Ground-state bootstrap of a tetrahedron of double wells

On the whole of ℝ⁴, with ħ = 1, H = ½(p_x² + p_y² + p_z² + p_w²) + V and
  V = −(x² + y² + z² + w²) + 0.5(x⁴ + y⁴ + z⁴ + w⁴) + 0.25[(x² − w²)² + (x² − y²)² + (x² − z²)² + (y² − w²)² + (y² − z²)² + (z² − w²)²].
Bound the ground energy E₀ on both sides.

Bounds, including derived ones, are rounded outwards (lower ones down, upper ones up). Widths and growth factors come from the printed numbers, and keep two significant digits.

Expanded, V = 1.25x⁴ − 0.5x²y² − 0.5x²z² − 0.5x²w² + 1.25y⁴ − 0.5y²z² − 0.5y²w² + 1.25z⁴ − 0.5z²w² + 1.25w⁴ − x² − y² − z² − w². The ground state is invariant under w → −w, z → −z, y → −y, x → −x, (z, w) → (w, z), (y, z) → (z, y) and (x, y) → (y, x). The partial derivatives of V are
  V_x = 5x³ − xy² − xz² − xw² − 2x
  V_y = −x²y + 5y³ − yz² − yw² − 2y
  V_z = −x²z − y²z + 5z³ − zw² − 2z
  V_w = −x²w − y²w − z²w + 5w³ − 2w
Stationarity, ⟨[H, O]⟩ = 0, gives
  O = xp_x: ⟨p_x²⟩ = 5⟨x⁴⟩ − ⟨x²y²⟩ − ⟨x²z²⟩ − ⟨x²w²⟩ − 2⟨x²⟩
So E₀ = ⟨ε⟩, with ε = 3.75x⁴ − 1.5x²y² − 1.5x²z² − 1.5x²w² + 3.75y⁴ − 1.5y²z² − 1.5y²w² + 3.75z⁴ − 1.5z²w² + 3.75w⁴ − 2x² − 2y² − 2z² − 2w².

Every state has ⟨O†O⟩ ≥ 0, and the ground state also has ⟨O†[H, O]⟩ ≥ 0, as O cannot lower its energy. For O = ∂_x + W, with a polynomial W, these are ⟨P⟩ ≥ 0 and ⟨N⟩ ≥ 0, where
  P = xV_x + W² − W_x, N = ½V_xx − 2WV_x + 0.5|∇W|², and likewise in the other variables.

From below:
  O = ∂_x + 0.5x: P₁ = 5x⁴ − x²y² − x²z² − x²w² − 1.75x² − 0.5
  O = ∂_y + 0.5y: P₂ = −x²y² + 5y⁴ − y²z² − y²w² − 1.75y² − 0.5
  O = ∂_z + 0.5z: P₃ = −x²z² − y²z² + 5z⁴ − z²w² − 1.75z² − 0.5
  O = ∂_w + 0.5w: P₄ = −x²w² − y²w² − z²w² + 5w⁴ − 1.75w² − 0.5
  ε − 0.5P₁ − 0.5P₂ − 0.5P₃ − 0.5P₄ = 1.25x⁴ − 0.5x²y² − 0.5x²z² − 0.5x²w² + 1.25y⁴ − 0.5y²z² − 0.5y²w² + 1.25z⁴ − 0.5z²w² + 1.25w⁴ − 1.125x² − 1.125y² − 1.125z² − 1.125w² + 1
This equals −1.6 + vᵀGv, where the positive pivots of G's Gaussian elimination show that it is a sum of squares:
  v = (w², z², y², x², 1), G = [1.25, −0.25, −0.25, −0.25, −0.5625; −0.25, 1.25, −0.25, −0.25, −0.5625; −0.25, −0.25, 1.25, −0.25, −0.5625; −0.25, −0.25, −0.25, 1.25, −0.5625; −0.5625, −0.5625, −0.5625, −0.5625, 2.6], pivots ≈ 1.3, 1.2, 1.1, 1.0, 0.069
Hence E₀ ≥ −1.6.

From above:
  O = ∂_x + 4.2x: N₅ = −42x⁴ + 8.4x²y² + 8.4x²z² + 8.4x²w² + 24.3x² − 0.5y² − 0.5z² − 0.5w² + 7.82
  O = ∂_y + 4.2y: N₆ = 8.4x²y² − 42y⁴ + 8.4y²z² + 8.4y²w² − 0.5x² + 24.3y² − 0.5z² − 0.5w² + 7.82
  O = ∂_z + 4.2z: N₇ = 8.4x²z² + 8.4y²z² − 42z⁴ + 8.4z²w² − 0.5x² − 0.5y² + 24.3z² − 0.5w² + 7.82
  O = ∂_w + 4.2w: N₈ = 8.4x²w² + 8.4y²w² + 8.4z²w² − 42w⁴ − 0.5x² − 0.5y² − 0.5z² + 24.3w² + 7.82
  −ε − 0.09N₅ − 0.09N₆ − 0.09N₇ − 0.09N₈ = 0.03x⁴ − 0.012x²y² − 0.012x²z² − 0.012x²w² + 0.03y⁴ − 0.012y²z² − 0.012y²w² + 0.03z⁴ − 0.012z²w² + 0.03w⁴ − 0.052x² − 0.052y² − 0.052z² − 0.052w² − 2.8152
This equals −3.1 + vᵀGv:
  v = (w², z², y², x², 1), G = [0.03, −0.006, −0.006, −0.006, −0.026; −0.006, 0.03, −0.006, −0.006, −0.026; −0.006, −0.006, 0.03, −0.006, −0.026; −0.006, −0.006, −0.006, 0.03, −0.026; −0.026, −0.026, −0.026, −0.026, 0.2848], pivots ≈ 0.030, 0.029, 0.027, 0.024, 0.059
Hence E₀ ≤ 3.1.

Give weight 1 to x, y, z and w and weight 2 to each momentum. Both conditions, for all O up to a total weight, and stationarity, for products of two such O, form a semidefinite program in the moments. Its least and greatest ⟨H⟩ bound E₀, and its duals are checked exactly. The width between the bounds is relative to the zero-point energy, E₀ − min V ≈ 3.25.

constraints | free moments | lower | upper | width | seconds
⟨V⟩ with position moments only | 3 | −2.0001 | none | — | 0.03
weight 2, without ⟨O†[H, O]⟩ ≥ 0 | 3 | −1.53 | none | — | 0.1
weight 2 (19 operators) | 3 | −1.53 | 3.03 | 1.4 | 0.09
weight 3 (55 operators) | 7 | 1.181 | 2.05 | 0.27 | 0.5
weight 4 (140 operators) | 14 | 1.2504 | 1.323 | 0.022 | 2
weight 5 (316 operators) | 25 | 1.251746 | 1.25275 | 3.1×10⁻⁴ | 4
weight 6 (660 operators) | 44 | 1.2518418 | 1.2518536 | 3.6×10⁻⁶ | 14
weight 7 (1284 operators) | 74 | 1.25184440 | 1.25184461 | 6.5×10⁻⁸ | 44

Trial states give E₀ ≤ 1.267 (Hartree product) and E₀ ≤ 1.25184462 (26 oscillator states a variable). The bootstrap's upper bound passes the first at weight 5.

With constraints left out at weight 5, each bound's distance from the opposite end of the best interval, [1.25184440, 1.25184461], grows by the factor in brackets:

restriction | lower | upper
momenta appear in no product | 1.174 (×790) | 2.69 (×1600)
no product of two momenta | 1.2505 (×14) | 1.324 (×80)
⟨O†O⟩ only without momenta | 1.220 (×320) | 1.321 (×76)
⟨O†[H, O]⟩ ≥ 0 only to weight 4, stationarity kept | 1.2504 (×15) | 1.323 (×79)
⟨O†O⟩ only to weight 4 | 1.25152 (×3.3) | 1.266 (×16)

The same constraints bound other means. The further columns are uncertified.

mean of | certified at weight 5 | a loose optimum at weight 2, without ⟨O†[H, O]⟩ ≥ 0 | Hartree product state
x² | [0.41636, 0.41679] | 1.103 | 0.41
x²y² | [0.18406, 0.18489] | 1.22 | 0.17
x⁴ | [0.41597, 0.41669] | 1.216 | 0.40
p_x² | [0.69490, 0.69534] | 0.23 | 0.70

The loose optimum has ⟨x⁴⟩/⟨x²⟩² = 1.00, as if |x| took a single value, while the true ratio is in [2.394, 2.404]. The covariance of x² and y² is in [0.0103, 0.0116], so they are correlated. The harmonic approximation min V + ½Σω, with min V ≈ −2 and ω ≈ 2, 3.46, 3.46, 3.46, gives 4.19, which is provably too high.